Raising a lower bound with many small moment matrices: 4 electrons in 5 orbitals of the cation [CH+]=BC with its B–C3 bond stretched to 3.80 Å

The cation C₂H₄B⁺ (SMILES [CH+]=BC, with its heavy atoms numbered from the left), with its B–C3 bond stretched from 1.48 to 3.80 Å. Its heavy atoms lie along y. Bond lengths in Å: C3–H7 1.10. We keep 4 electrons in 5 localized RHF/cc-pVDZ orbitals, and freeze the other 16. Filled in the mean field: 1 = σ(C3–H7), 2 = sp(B). Empty: 3 = pz(B), 4 = py(C3), 5 = σ*(C3–H7).

Let a_p and b_p remove an up and a down electron from orbital p, and E_pq = a_p†a_q + b_p†b_q. Then H = Σ h_pq E_pq + ½ Σ (pq|rs) (E_pq E_rs − δ_qr E_ps) is defined by these rounded integrals, with h_pq = h_qp and (pq|rs) = (qp|rs) = (rs|pq). Any others are set to zero. That can drop small repulsion integrals, apart from their mean field, which we add to h. With that and the rounding, this H is only a model of the active space. Energies are in millihartree.
h11 = −2033, h22 = −1305, h33 = −1029, h44 = −1526, h55 = −1152, h12 = 1, h14 = −7, h15 = −54, h24 = −98, h25 = −21, h45 = −85
(11|11) = 714, (11|22) = 181, (11|33) = 130, (11|44) = 470, (11|55) = 636, (22|22) = 435, (22|33) = 407, (22|44) = 246, (22|55) = 174, (33|33) = 495, (33|44) = 183, (33|55) = 126, (44|44) = 553, (44|55) = 439, (55|55) = 631
(12|12) = 4, (14|14) = 39, (15|15) = 153, (23|23) = 66, (24|24) = 65, (25|25) = 3, (34|34) = 8, (45|45) = 25
(11|12) = −9, (11|14) = −14, (11|15) = 16, (11|24) = 94, (11|25) = 19, (11|45) = 3, (22|12) = 5, (22|14) = 11, (22|15) = 19, (22|24) = −78, (22|25) = −8, (22|45) = 5, (33|12) = 3, (33|14) = 7, (33|15) = 8, (33|24) = −92, (33|25) = −8, (33|45) = 5, (44|12) = 5, (44|14) = 12, (44|15) = 109, (44|24) = 98, (44|25) = 5, (44|45) = −4, (55|12) = −10, (55|14) = −12, (55|15) = −26, (55|24) = 86, (55|25) = 18
(12|14) = 11, (12|15) = 9, (12|45) = 7, (14|15) = 12, (14|24) = 3, (14|25) = 6, (14|45) = 26, (15|24) = 26, (15|25) = −5, (15|45) = −4, (23|34) = −22, (23|35) = −2, (24|25) = 5, (25|45) = 7

E₀ is the lowest energy of this finite-basis H for 4 electrons with total spin 0. ⟨H⟩ is linear in the moments γ_pq = ⟨E_pq⟩ and Γ(pq|rs) = ⟨E_pq E_rs⟩ − δ_qr γ_ps, the spin-free one- and two-electron reduced density matrices (RDMs). As H is real, we can take the state to be real, with γ_pq = γ_qp and Γ(pq|rs) = Γ(rs|pq) = Γ(qp|sr). Minimizing ⟨H⟩ over all values of the moments that meet a chosen set of necessary conditions is a semidefinite program, and gives a lower bound (the variational 2-RDM method, or bootstrap).

Our operators are the excitations E_pq, the triplet excitations M_pq = √6 b_p†a_q, the singlet pairs S_pq = b_q a_p + b_p a_q, the triplet pairs T_pq = √6 a_q a_p, the hole pairs S† and T†, and c_p = √2 a_p and c†. The square roots only clear fractions. Averaging a state over all directions of its spin leaves γ and Γ unchanged, so we always do so, for trial states too. Then γ and Γ determine the averages of our operators' products, through ⟨a_p†a_q⟩ = γ_pq/2, ⟨a_p†b_r†b_s a_q⟩ = [2Γ(pq|rs) + Γ(ps|rq)]/6 and ⟨a_p†a_r†a_s a_q⟩ = [Γ(pq|rs) − Γ(ps|rq)]/6, and the same with a and b exchanged.

The N-representability conditions that we impose are:
- Sum rules, two for the number of electrons and one for the total spin: Σ γ_pp = 4, Σ_r Γ(pq|rr) = 3γ_pq and Σ_r Γ(pr|rq) = 0.
- The square O†O has ⟨O†O⟩ ≥ 0 for every real combination O of the operators in a chosen basis, so that their moment matrix ⟨A†B⟩ is positive semidefinite. It has a block for each type of operator, and the constant 1 counts as type E. Complete blocks give the P (S, T), Q (S†, T†) and G (E, M) conditions.

For a cubic operator O, the three-body terms cancel in the anticommutator {O†, O} = O†O + OO†, which we take as its square. So ⟨{O†, O}⟩ ≥ 0 is one more condition on the same moments (Erdahl). Cubic operators in the basis get blocks of their own, with entries ⟨{A†, B}⟩. The blocks Ec and Ma hold the products E_pq c_r (spin 1/2) and M_pq a_r (spin 3/2), and if complete they give the T2 condition. Sc and Ta hold S_pq c_r (spin 1/2) and T_pq a_r (spin 3/2), and give T1. Not all are independent, as S_pq c_r + S_qr c_p + S_rp c_q = 0.

This H is small enough to diagonalize, so we do that first. To make a trial state, we take the main kets of the exact lowest state, and optimize and round their amplitudes. This trial state, which we don't normalize, gives an upper bound. In its kets, pq creates the singlet pair a_p†b_q† + a_q†b_p†, and pp creates a_p†b_p†.
ψ = 500|11 22⟩ − 72|11 44⟩ − 68|11 33⟩ + 61|11 24⟩ − 46|22 55⟩ − 18|22 44⟩ − 17|15 24⟩ + 9|11 25⟩ − 9|11 45⟩ + 8|12 44⟩ − 8|14 25⟩ − 8|22 45⟩ + 7|15 44⟩ − 6|24 55⟩ + 6|33 55⟩ + 6|44 55⟩ − 5|15 22⟩
Its energy is U ≈ −4847.858, and its correlation energy, counted from its first ket, is 37. The orbitals hold 1.98, 1.89, 0.03, 0.07 and 0.02 electrons, each rounded separately. By the gap we mean U minus the lower bound, and by a gain or loss a rise or fall of the lower bound. We also use E₀ to judge our progress and decide when to stop.

We start with every linear and quadratic operator in the basis. The bound is then −4854.58.

Small matrices are cheaper than large ones, so instead of enlarging that basis we now choose small sets of operators of one type, and require each set's own moment matrix to be positive semidefinite. Sets may overlap. A step can start a new set, extend one, or merge two, and its cost is the number of new entries below the diagonal. At each step we look for moves that would rule out the current minimizer, and shortlist them by cheap estimates that use ψ. We try each candidate by solving again, and keep the one that gains most for its cost. Those that we show or work through are picked afterwards: the best of each sort of move, and a random sample of the others. Choices are made before rounding, and ties or very near ties are broken arbitrarily. Gains, losses and computed bounds follow from the rounded gaps, so a very small gain or loss shows as zero. Moments, matrix entries, weights and other diagnostics are each rounded from unrounded values, so they can disagree in the last digits, or show as zero when small. Numbers are computed in floating point unless they are called proved. Proved bounds are rounded outwards, and the windows between them come from the printed numbers, as do percentages. By the minimizer we mean the optimal moments, taken near their analytic centre if they aren't unique.

Steps 1 to 4, showing only what we keep:
step | gap | choice | cost | gain
1 | 6.72 | start {S22c3, S24c3} | 1 | 2.23
2 | 4.49 | start {S14c5, S45c1} | 1 | 1.21
3 | 3.28 | start {M23a4, M42a3} | 1 | 0.47
4 | 2.814 | start {S12c5, S14c5} | 1 | 0.212

Step 5. The gap is 2.602. We try 20 candidates, and show 4.
candidate | a violated O | ⟨{O†, O}⟩ | in ψ | cost | gain
add M32a5 to {M23a4, M42a3} | M42a3 + 0.2 M32a5 + 0.15 M23a4 | −0.0049 | 0.0076 | 2 | 0.123
add S44c3 to {S22c3, S24c3} | S22c3 + 0.15 S44c3 | −0.013 | 0.0075 | 2 | 0.370
start {M21a5, M41a4, M54a5} | M21a5 − 0.5 M54a5 − 0.2 M41a4 | −0.020 | 0.0073 | 3 | 0.205
start {M21a5, M54a5} | M21a5 − 0.6 M54a5 | −0.015 | 0.0086 | 1 | 0.117
We add S44c3 to {S22c3, S24c3}.

Step 6. The gap is 2.232. We try 19 candidates, and show 5.
candidate | a violated O | ⟨{O†, O}⟩ | in ψ | cost | gain
add M13a5 to {M23a4, M42a3} | M42a3 + 0.15 M23a4 + 0.03 M13a5 | −0.0035 | 0.0067 | 2 | 0.049
add S25c3 to {S22c3, S24c3, S44c3} | S24c3 − 0.9 S22c3 + 0.3 S25c3 | −0.011 | 0.0068 | 3 | 0.250
add S45c3 to {S22c3, S24c3, S44c3} | S22c3 + 0.15 S44c3 + 0.07 S45c3 | −0.0055 | 0.0069 | 3 | 0.213
start {M11a3, M22a3, M42a3} | M22a3 + 0.9 M42a3 + 0.5 M11a3 | −0.018 | 0.0058 | 3 | 0.123
start {M21a2, M21a4, M21a5} | M21a2 + 0.8 M21a4 + 0.7 M21a5 | −0.029 | 0.016 | 3 | 0.062
We add S25c3 to {S22c3, S24c3, S44c3}.

Step 7. The gap is 1.982. We try 20 candidates, and show 6.
candidate | a violated O | ⟨{O†, O}⟩ | in ψ | cost | gain
add M22a3 to {M23a4, M42a3} | M42a3 + 0.5 M22a3 + 0.1 M23a4 | −0.0065 | 0.0059 | 2 | 0.065
add M23a5 to {M23a4, M42a3} | M42a3 + 0.15 M23a4 + 0.02 M23a5 | −0.0031 | 0.0048 | 2 | 0.039
add S22c1 to {S12c5, S14c5} | S14c5 + 0.1 S12c5 − 0.01 S22c1 | −0.00080 | 0.00076 | 2 | 0.042
add S25c1 to {S12c5, S14c5} | S14c5 − 0.6 S25c1 | −0.0026 | 0.0014 | 2 | 0.049
start {M22a3, M42a3, M53a5} | M22a3 + 0.9 M42a3 + 0.7 M53a5 | −0.016 | 0.015 | 3 | 0.037
start {S22c1, S44c1, S55c1} | S44c1 − S55c1 + 0.16 S22c1 | −0.036 | 0.030 | 3 | 0.123
We start {S22c1, S44c1, S55c1}.

The dual solution is a certificate: it writes ⟨H⟩ as the bound plus nonnegative terms, such as weighted squares. A term's slack is its value in ψ, so the slacks add up to the gap and show where the bound, or ψ, falls short. In a tight certificate, an operator's square can therefore have a large weight only if the operator nearly annihilates ψ. A certificate's split into squares isn't unique, so squares that we quote in different places can come from different splits.

Step 8. The gap is 1.859. We try 19 candidates, and show 8.
Slack in each block or other part of the certificate, leaving out any that rounds to zero: E 0.84, M 0.08, S 0.35, S† 0.12, T 0.18, Ma 0.06, Sc 0.23.
Terms with most slack, taking at most one from each block: the square of E22 + 0.97 E33 + 0.91 E44 − 2.05 + … with weight 61 has 0.38; the square of S45 + 0.24 S14 − 0.16 S15 + 0.14 S33 + … with weight 73 has 0.19; the square of T15 − 0.15 T14 − 0.08 T45 − 0.07 T25 + … with weight 167 has 0.17.
The minimizer has γ22 = 1.878 (1.893 in ψ) and Γ(22|24) = 0.236 (0.228 in ψ; coefficient −156 in ⟨H⟩, counting every term with this moment). For A = M22a3, B = M42a3 and C = M11a3,
⟨{A†, A}⟩ = 3γ22 − 3Γ(22|22) − Γ(22|33) − 2Γ(23|32) = 0.101
⟨{A†, B}⟩ = 3γ24 − 3Γ(22|24) − Γ(23|34) − 2Γ(24|33) = −0.1156, ⟨{B†, B}⟩ = 3γ44 + Γ(22|33) − 2Γ(22|44) − Γ(23|32) − Γ(24|42) − 2Γ(33|44) − Γ(34|43) = 0.123
⟨{A†, C}⟩ = −Γ(11|22) − 2Γ(12|21) = −0.011, ⟨{B†, C}⟩ = −Γ(11|24) − 2Γ(12|41) = 0.001, ⟨{C†, C}⟩ = 3γ11 − 3Γ(11|11) − Γ(11|33) − 2Γ(13|31) = 0.013
So O = A + 0.9B + 0.5C has ⟨{O†, O}⟩ = −0.014, against 0.0058 in ψ.
candidate | a violated O | ⟨{O†, O}⟩ | in ψ | cost | gain
merge {S14c5, S45c1} and {S12c5, S14c5} | S14c5 + 0.2 S45c1 + 0.1 S12c5 | −0.00043 | 0.0013 | 1 | 0.018
add S22c1 to {S12c5, S14c5} | S14c5 + 0.1 S12c5 − 0.01 S22c1 | −0.00073 | 0.00076 | 2 | 0.035
add S24c1 to {S12c5, S14c5} | S14c5 + 0.1 S12c5 − 0.1 S24c1 | −0.00083 | 0.0010 | 2 | 0.040
add S55c1 to {S12c5, S14c5} | S14c5 − 0.3 S55c1 | −0.0027 | 0.0015 | 2 | 0.085
start {M11a3, M22a3, M42a3} | M22a3 + 0.9 M42a3 + 0.5 M11a3 | −0.014 | 0.0058 | 3 | 0.102
start {M22a3, M42a3, M43a4, M53a5} | M42a3 + 0.6 M22a3 + 0.6 M53a5 + 0.5 M43a4 | −0.017 | 0.0079 | 6 | 0.104
start {S11c5, S14c5, S44c5, S55c1} | S11c5 − S14c5 + 0.5 S55c1 + 0.04 S44c5 | −0.019 | 0.0085 | 6 | 0.122
start {S11c5, S14c5, S55c1} | S14c5 − 0.5 S11c5 − 0.4 S55c1 | −0.0088 | 0.0054 | 3 | 0.077
We add S55c1 to {S12c5, S14c5}.

Step 9. The gap is 1.774. We try 18 candidates, and show 7.
The minimizer has Γ(11|14) = 0.014 (−0.003 in ψ; coefficient −28 in ⟨H⟩). For A = S14c5 and B = S11c5,
⟨{A†, A}⟩ = 4 − 2γ11 − 2γ44 − 2γ55 + 2Γ(11|44) + Γ(11|55) + 2Γ(14|41) + Γ(44|55) = 0.0015
⟨{A†, B}⟩ = −4γ14 + 4Γ(11|14) + 2Γ(14|55) = 0.0082, ⟨{B†, B}⟩ = 8 − 8γ11 − 4γ55 + 4Γ(11|11) + 4Γ(11|55) = 0.012
So O = A − 0.5B has ⟨{O†, O}⟩ = −0.0037, against 0.0052 in ψ.
candidate | a violated O | ⟨{O†, O}⟩ | in ψ | cost | gain
add M22a3 to {M23a4, M42a3} | M22a3 + 0.9 M42a3 | −0.010 | 0.0082 | 2 | 0.076
add M32a5 to {M23a4, M42a3} | M42a3 + 0.15 M23a4 + 0.1 M32a5 | −0.0015 | 0.0055 | 2 | 0.011
add S11c5 to {S14c5, S45c1} | S14c5 − 0.5 S11c5 | −0.0037 | 0.0052 | 2 | 0.021
add S11c2 to {S22c1, S44c1, S55c1} | S55c1 − 0.9 S44c1 − 0.13 S22c1 + 0.02 S11c2 | −0.0032 | 0.019 | 3 | 0.031
add S15c2 to {S12c5, S14c5, S55c1} | S14c5 + 0.5 S12c5 + 0.4 S15c2 − 0.2 S55c1 | −0.0016 | 0.00045 | 3 | 0.038
start {M11a3, M22a3, M42a3} | M22a3 + 0.9 M42a3 + 0.5 M11a3 | −0.017 | 0.0058 | 3 | 0.119
start {M22a3, M42a3} | M22a3 + 0.9 M42a3 | −0.010 | 0.0082 | 1 | 0.035
We start {M11a3, M22a3, M42a3}.

Step 10. The gap is 1.655. We try 19 candidates, and show 5.
candidate | a violated O | ⟨{O†, O}⟩ | in ψ | cost | gain
merge {S14c5, S45c1} and {S22c1, S44c1, S55c1} | S55c1 − 0.6 S44c1 + 0.5 S45c1 − 0.08 S22c1 | −0.0043 | 0.0064 | 6 | 0.041
add M12a3 to {M11a3, M22a3, M42a3} | M22a3 + 0.9 M42a3 + 0.2 M12a3 | −0.0029 | 0.0053 | 3 | 0.036
add M13a5 to {M11a3, M22a3, M42a3} | M22a3 + 0.9 M42a3 + 0.7 M11a3 + 0.03 M13a5 | −0.0058 | 0.0035 | 3 | 0.065
add S14c2 to {S12c5, S14c5, S55c1} | S14c5 + 0.2 S12c5 − 0.2 S55c1 + 0.1 S14c2 | −0.00047 | 0.00042 | 3 | 0.020
start {S11c5, S14c5, S55c1} | S14c5 − 0.6 S11c5 − 0.4 S55c1 | −0.0061 | 0.0071 | 3 | 0.023
We add M13a5 to {M11a3, M22a3, M42a3}.

Step 11. The gap is 1.590. We try 20 candidates, and show 8.
candidate | a violated O | ⟨{O†, O}⟩ | in ψ | cost | gain
merge {M23a4, M42a3} and {M11a3, M13a5, M22a3, M42a3} | M42a3 + 0.5 M22a3 + 0.2 M11a3 + 0.09 M23a4 + 0.03 M13a5 | −0.0029 | 0.0034 | 3 | 0.037
add M23a4 to {M11a3, M13a5, M22a3, M42a3} | M42a3 + 0.4 M22a3 + 0.1 M23a4 + 0.02 M13a5 | −0.0022 | 0.0033 | 4 | 0.037
add S45c3 to {S22c3, S24c3, S25c3, S44c3} | S22c3 − 0.3 S24c3 + 0.11 S44c3 + 0.04 S45c3 | −0.0019 | 0.00094 | 4 | 0.045
add S55c2 to {S22c1, S44c1, S55c1} | S55c1 − 0.65 S44c1 − 0.1 S22c1 − 0.07 S55c2 | −0.0021 | 0.0072 | 3 | 0.026
add S11c5 to {S12c5, S14c5, S55c1} | S14c5 − 0.6 S11c5 − 0.4 S55c1 | −0.0069 | 0.0071 | 3 | 0.071
start {M11a4, M21a5, M51a4, M54a5} | M21a5 − 0.8 M54a5 − 0.5 M11a4 + 0.2 M51a4 | −0.010 | 0.0045 | 6 | 0.030
start {S11c4, S12c4, S12c5, S45c1} | S45c1 − 0.9 S12c5 − 0.4 S12c4 − 0.3 S11c4 | −0.012 | 0.0084 | 6 | 0.060
start {S11c5, S14c5, S55c1} | S14c5 − 0.6 S11c5 − 0.4 S55c1 | −0.0069 | 0.0071 | 3 | 0.030
We add S11c5 to {S12c5, S14c5, S55c1}.

Step 12. The gap is 1.519. We try 22 candidates, and show 8.
The minimizer has Γ(44|55) = 0.015 (0.006 in ψ) and Γ(44|45) = 0.0102 (0.0073 in ψ; coefficient −8 in ⟨H⟩). For A = M52a4 and B = M42a4,
⟨{A†, A}⟩ = 3γ55 + Γ(22|44) − 2Γ(22|55) − Γ(24|42) − Γ(25|52) − 2Γ(44|55) − Γ(45|54) = 0.0022
⟨{A†, B}⟩ = 3γ45 − 2Γ(22|45) − Γ(24|52) − 3Γ(44|45) = −0.0090, ⟨{B†, B}⟩ = 3γ44 − Γ(22|44) − 2Γ(24|42) − 3Γ(44|44) = 0.011
So O = A + 0.6B has ⟨{O†, O}⟩ = −0.0046, against 0.0060 in ψ.
candidate | a violated O | ⟨{O†, O}⟩ | in ψ | cost | gain
merge {S14c5, S45c1} and {S22c1, S44c1, S55c1} | S55c1 + 0.6 S45c1 − 0.5 S44c1 − 0.07 S22c1 | −0.0068 | 0.0044 | 6 | 0.071
add M23a4 to {M11a3, M13a5, M22a3, M42a3} | M42a3 + 0.3 M22a3 + 0.11 M23a4 + 0.02 M13a5 | −0.0015 | 0.0034 | 4 | 0.026
add S45c3 to {S22c3, S24c3, S25c3, S44c3} | S22c3 + 0.15 S44c3 + 0.05 S45c3 | −0.0021 | 0.0033 | 4 | 0.059
add S15c4 to {S22c1, S44c1, S55c1} | S55c1 − 0.6 S15c4 − 0.6 S44c1 − 0.1 S22c1 | −0.0056 | 0.0085 | 3 | 0.065
add S44c5 to {S11c5, S12c5, S14c5, S55c1} | S11c5 + 0.2 S12c5 + 0.2 S55c1 + 0.04 S44c5 | −0.0025 | 0.0078 | 4 | 0.015
start {M21a5, M51a5, M54a5} | M21a5 − M54a5 + 0.5 M51a5 | −0.0091 | 0.0083 | 3 | 0.015
start {M21a5, M54a5} | M21a5 − 0.9 M54a5 | −0.0040 | 0.010 | 1 | 0.008
start {M42a4, M52a4} | M52a4 + 0.6 M42a4 | −0.0046 | 0.0060 | 1 | 0.002
We add S15c4 to {S22c1, S44c1, S55c1}.

Step 13. The gap is 1.454. We try 22 candidates, and show 7.
The minimizer has γ44 = 0.080 (0.074 in ψ) and γ55 = 0.0242 (0.0221 in ψ). For A = S14c5, B = S55c1, C = S12c5 and D = S24c1,
⟨{A†, A}⟩ = 4 − 2γ11 − 2γ44 − 2γ55 + 2Γ(11|44) + Γ(11|55) + 2Γ(14|41) + Γ(44|55) = 0.00306
⟨{A†, B}⟩ = 2γ45 − 2Γ(11|45) − 2Γ(14|51) − 2Γ(45|55) = 0.00563, ⟨{B†, B}⟩ = 8 − 4γ11 − 8γ55 + 4Γ(11|55) + 4Γ(55|55) = 0.0183
⟨{A†, C}⟩ = −2γ24 + 2Γ(11|24) + 2Γ(12|41) + Γ(24|55) = −0.00541, ⟨{B†, C}⟩ = 2γ25 − 2Γ(11|25) − 2Γ(12|51) − 2Γ(25|55) = −0.0033, ⟨{C†, C}⟩ = 4 − 2γ11 − 2γ22 − 2γ55 + 2Γ(11|22) + Γ(11|55) + 2Γ(12|21) + Γ(22|55) = 0.0184
⟨{A†, D}⟩ = γ25 + Γ(12|51) − Γ(24|45) − Γ(25|44) = 0.0104, ⟨{B†, D}⟩ = 4Γ(25|45) = −0.0020, ⟨{C†, D}⟩ = γ45 + Γ(14|51) − Γ(22|45) − Γ(24|52) = −0.0048, ⟨{D†, D}⟩ = 4 − 2γ11 − 2γ22 − 2γ44 + Γ(11|22) + Γ(11|44) + 2Γ(22|44) + 2Γ(24|42) = 0.128
So O = A − 0.3B + 0.2C − 0.1D has ⟨{O†, O}⟩ = −0.00043, against 0.00068 in ψ.
candidate | a violated O | ⟨{O†, O}⟩ | in ψ | cost | gain
merge {M23a4, M42a3} and {M11a3, M13a5, M22a3, M42a3} | M42a3 + 0.4 M22a3 + 0.2 M11a3 + 0.1 M23a4 + 0.03 M13a5 | −0.0033 | 0.0035 | 3 | 0.044
add S45c3 to {S22c3, S24c3, S25c3, S44c3} | S22c3 + 0.15 S44c3 + 0.05 S45c3 | −0.0035 | 0.0033 | 4 | 0.078
add S22c1 to {S11c5, S12c5, S14c5, S55c1} | S14c5 − 0.3 S55c1 + 0.2 S12c5 − 0.01 S22c1 | −0.00030 | 0.00062 | 4 | 0.020
add S24c1 to {S11c5, S12c5, S14c5, S55c1} | S14c5 − 0.3 S55c1 + 0.2 S12c5 − 0.1 S24c1 | −0.00043 | 0.00068 | 4 | 0.017
start {M11a4, M21a5, M51a4, M54a5} | M21a5 − M54a5 − 0.4 M11a4 + 0.2 M51a4 | −0.011 | 0.0052 | 6 | 0.034
start {M21a5, M51a4, M54a5} | M54a5 − 0.7 M21a5 − 0.1 M51a4 | −0.0053 | 0.0040 | 3 | 0.025
start {M22a4, M41a4, M52a4} | M22a4 − M52a4 + 0.3 M41a4 | −0.0091 | 0.011 | 3 | 0.004
We add S45c3 to {S22c3, S24c3, S25c3, S44c3}.

Step 14. The gap is 1.376. We try 20 candidates, and show 8.
Terms with most slack: the square of E15 + 0.76 E44 + 0.58 E22 − 1.46 + … with weight 57 has 0.31; the square of T15 − 0.13 T14 − 0.07 T45 + 0.05 T24 + … with weight 174 has 0.17.
candidate | a violated O | ⟨{O†, O}⟩ | in ψ | cost | gain
merge {M23a4, M42a3} and {M11a3, M13a5, M22a3, M42a3} | M42a3 + 0.5 M22a3 + 0.3 M11a3 + 0.09 M23a4 + 0.03 M13a5 | −0.0020 | 0.0031 | 3 | 0.024
add M12a3 to {M11a3, M13a5, M22a3, M42a3} | M22a3 + 0.9 M42a3 + 0.15 M12a3 + 0.02 M13a5 | −0.0012 | 0.0046 | 4 | 0.035
add M13a4 to {M11a3, M13a5, M22a3, M42a3} | M22a3 + 0.9 M42a3 + 0.6 M11a3 + 0.03 M13a5 + 0.02 M13a4 | −0.0016 | 0.0029 | 4 | 0.028
start {M12a5, M21a2, M22a4} | M22a4 − 0.2 M21a2 − 0.1 M12a5 | −0.0033 | 0.0037 | 3 | 0.005
start {M21a2, M22a4, M22a5} | M22a4 − 0.3 M21a2 + 0.2 M22a5 | −0.0032 | 0.0037 | 3 | 0.004
start {M21a4, M22a5, M24a5, M52a4} | M22a5 − 0.5 M52a4 + 0.3 M21a4 + 0.13 M24a5 | −0.010 | 0.0024 | 6 | 0.049
start {S11c4, S12c5, S45c1} | S12c5 − 0.9 S45c1 + 0.3 S11c4 | −0.0036 | 0.0079 | 3 | 0.007
start {S11c5, S44c5} | S11c5 + 0.04 S44c5 | −0.0010 | 0.0070 | 1 | 0.002
We add M12a3 to {M11a3, M13a5, M22a3, M42a3}.

Step 15. The gap is 1.341. We try 18 candidates, and show 6.
candidate | a violated O | ⟨{O†, O}⟩ | in ψ | cost | gain
merge {M23a4, M42a3} and {M11a3, M12a3, M13a5, M22a3, M42a3} | M42a3 + 0.5 M22a3 + 0.2 M11a3 + 0.08 M23a4 + 0.07 M12a3 + 0.03 M13a5 | −0.0018 | 0.0022 | 4 | 0.024
add S11c4 to {S11c5, S12c5, S14c5, S55c1} | S14c5 + 0.7 S12c5 − 0.5 S11c5 − 0.3 S55c1 + 0.1 S11c4 | −0.0025 | 0.0025 | 4 | 0.028
add S44c1 to {S11c5, S12c5, S14c5, S55c1} | S14c5 − 0.4 S55c1 + 0.3 S12c5 − 0.2 S11c5 + 0.04 S44c1 | −0.00032 | 0.00091 | 4 | 0.010
start {M21a5, M54a5} | M21a5 − M54a5 | −0.0022 | 0.010 | 1 | 0.002
start {S11c4, S12c5, S45c1, S55c1} | S45c1 − 0.8 S12c5 + 0.5 S55c1 − 0.3 S11c4 | −0.0089 | 0.0059 | 6 | 0.030
start {S11c5, S44c5} | S11c5 + 0.04 S44c5 | −0.0015 | 0.0070 | 1 | 0.004
We add S11c4 to {S11c5, S12c5, S14c5, S55c1}.

Step 16. The gap is 1.313. We try 18 candidates, and show 7.
The minimizer has Γ(44|55) = 0.013 (0.006 in ψ). For A = M52a4, B = M42a5 and C = M24a5,
⟨{A†, A}⟩ = 3γ55 + Γ(22|44) − 2Γ(22|55) − Γ(24|42) − Γ(25|52) − 2Γ(44|55) − Γ(45|54) = 0.0031
⟨{A†, B}⟩ = −3Γ(45|45) = −0.0157, ⟨{B†, B}⟩ = 3γ44 − 2Γ(22|44) + Γ(22|55) − Γ(24|42) − Γ(25|52) − 2Γ(44|55) − Γ(45|54) = 0.164
⟨{A†, C}⟩ = 3Γ(25|25) = 0.017, ⟨{B†, C}⟩ = −3Γ(24|24) = 0.82, ⟨{C†, C}⟩ = 3γ22 − 2Γ(22|44) − 2Γ(22|55) − Γ(24|42) − Γ(25|52) + Γ(44|55) − Γ(45|54) = 5.52
So O = A + 0.4B − 0.06C has ⟨{O†, O}⟩ = −0.0047, against 0.0027 in ψ.
candidate | a violated O | ⟨{O†, O}⟩ | in ψ | cost | gain
merge {S14c5, S45c1} and {S11c4, S11c5, S12c5, S14c5, S55c1} | S45c1 − 0.7 S12c5 + 0.5 S55c1 − 0.3 S11c4 + 0.2 S11c5 | −0.0086 | 0.0050 | 4 | 0.051
add S14c5 to {S15c4, S22c1, S44c1, S55c1} | S14c5 − 0.6 S55c1 + 0.4 S15c4 + 0.1 S44c1 | −0.0013 | 0.00054 | 4 | 0.006
add S45c1 to {S15c4, S22c1, S44c1, S55c1} | S55c1 + 0.6 S45c1 − 0.4 S44c1 − 0.05 S22c1 | −0.0018 | 0.0020 | 4 | 0.006
add S15c4 to {S11c4, S11c5, S12c5, S14c5, S55c1} | S15c4 + 0.6 S12c5 + 0.3 S11c4 − 0.3 S55c1 | −0.0029 | 0.0049 | 5 | 0.051
start {M21a4, M22a5, M24a5} | M22a5 + 0.3 M21a4 + 0.13 M24a5 | −0.0059 | 0.0030 | 3 | 0.029
start {M21a4, M22a5, M24a5, M52a4} | M22a5 − 0.5 M52a4 + 0.3 M21a4 + 0.13 M24a5 | −0.010 | 0.0024 | 6 | 0.054
start {M24a5, M42a5, M52a4} | M52a4 + 0.4 M42a5 − 0.06 M24a5 | −0.0047 | 0.0027 | 3 | 0.006
We merge {S14c5, S45c1} and {S11c4, S11c5, S12c5, S14c5, S55c1}.

Step 17. The gap is 1.262. We try 18 candidates, and show 5.
For A = S11c5 and B = S44c5,
⟨{A†, A}⟩ = 8 − 8γ11 − 4γ55 + 4Γ(11|11) + 4Γ(11|55) = 0.0097
⟨{A†, B}⟩ = 4Γ(14|14) = −0.307, ⟨{B†, B}⟩ = 8 − 8γ44 − 4γ55 + 4Γ(44|44) + 4Γ(44|55) = 7.50
So O = A + 0.04B has ⟨{O†, O}⟩ = −0.0029, against 0.0070 in ψ.
candidate | a violated O | ⟨{O†, O}⟩ | in ψ | cost | gain
add S22c1 to {S11c4, S11c5, S12c5, S14c5, S45c1, S55c1} | S45c1 − 0.6 S12c5 + 0.5 S55c1 + 0.3 S11c5 − 0.25 S11c4 + 0.01 S22c1 | −0.0012 | 0.0023 | 6 | 0.027
add S24c1 to {S11c4, S11c5, S12c5, S14c5, S45c1, S55c1} | S45c1 − 0.5 S12c5 + 0.5 S55c1 − 0.2 S11c4 + 0.15 S24c1 | −0.0013 | 0.0017 | 6 | 0.031
add S44c5 to {S11c4, S11c5, S12c5, S14c5, S45c1, S55c1} | S11c5 + 0.04 S44c5 | −0.0029 | 0.0070 | 6 | 0.051
start {M24a5, M42a5, M52a4} | M52a4 + 0.4 M42a5 − 0.05 M24a5 | −0.0072 | 0.0030 | 3 | 0.027
start {S11c5, S44c5} | S11c5 + 0.04 S44c5 | −0.0029 | 0.0070 | 1 | 0.012
We start {S11c5, S44c5}.

Steps 18 to 23, showing only what we keep:
step | gap | choice | cost | gain
18 | 1.250 | add S55c4 to {S11c5, S44c5} | 2 | 0.028
19 | 1.222 | add S11c4 to {S11c5, S44c5, S55c4} | 3 | 0.232
20 | 0.990 | start {M21a4, M22a5, M24a5} | 3 | 0.049
21 | 0.941 | add M41a4 to {M21a4, M22a5, M24a5} | 3 | 0.043
22 | 0.898 | add S22c1 to {S11c4, S11c5, S12c5, S14c5, S45c1, S55c1} | 6 | 0.090
23 | 0.808 | add S24c5 to {S11c4, S11c5, S44c5, S55c4} | 4 | 0.053

We stop here to keep the program small. We end with 7 sets and 64 entries, for which the bound is −4848.613 and the gap is 0.755:
set | loss if removed
M23a4, M42a3 | 0.000
M11a3, M12a3, M13a5, M22a3, M42a3 | 0.332
M21a4, M22a5, M24a5, M41a4 | 0.131
S15c4, S22c1, S44c1, S55c1 | 0.016
S22c3, S24c3, S25c3, S44c3, S45c3 | 1.057
S11c4, S11c5, S12c5, S14c5, S22c1, S45c1, S55c1 | 1.099
S11c4, S11c5, S24c5, S44c5, S55c4 | 0.421
Merging all the sets of each type would take 181 entries and leave a gap of 0.656.

Completing every cubic block would leave a gap of 0.132.

The sum-of-squares certificate for the conditions that we chose, rounded to rational numbers and verified in exact arithmetic, proves E₀ ≥ −4848.613. These are some of its main squares:
weight | operator | slack
429 | E15 + 0.13 E44 + 0.1 E51 + 0.09 E24 + … | 0.18
73 | S11c5 − 0.14 S11c4 + 0.04 S44c5 − 0.03 S55c4 + … | 0.04
41 | S22c3 − 0.4 S24c3 + 0.1 S44c3 − 0.06 S25c3 + … | 0.01
25 | M22a3 + 0.87 M42a3 + 0.67 M11a3 + 0.06 M12a3 + … | 0.05
18 | M22a5 + 0.5 M21a4 − 0.3 M41a4 + 0.11 M24a5 | 0.04
7.9 | S55c1 − 0.48 S44c1 − 0.42 S15c4 − 0.07 S22c1 | 0.02
Since M42a3 takes an electron from the nearly empty pz(B), and its adjoint takes an electron from the nearly empty py(C3), both nearly annihilate ψ, and its square averages to only 0.12 there.
To see why M22a5 and M24a5 go together, note that (M22a5)†|11 24⟩ = −(M24a5)†|11 22⟩. These kets have amplitudes 61 and 500 in ψ, so they cancel in the adjoint of M22a5 + 0.12 M24a5. Its square averages to 0.014 in ψ, against 0.10 for M22a5 alone.
Note that S44c1|11 44⟩ = S22c1|11 22⟩. These kets have amplitudes −72 and 500 in ψ, so they cancel in S44c1 + 0.14 S22c1. Its square averages to 0.065 in ψ, against 0.22 for S44c1 alone.

With the trial state, we have proved −4848.613 ≤ E₀ ≤ −4847.858, a window of 0.755, or 2.0% of ψ's correlation energy. Our earlier diagonalization gave E₀ ≈ −4847.984, so the lower bound is off by 0.629 and the upper by 0.126.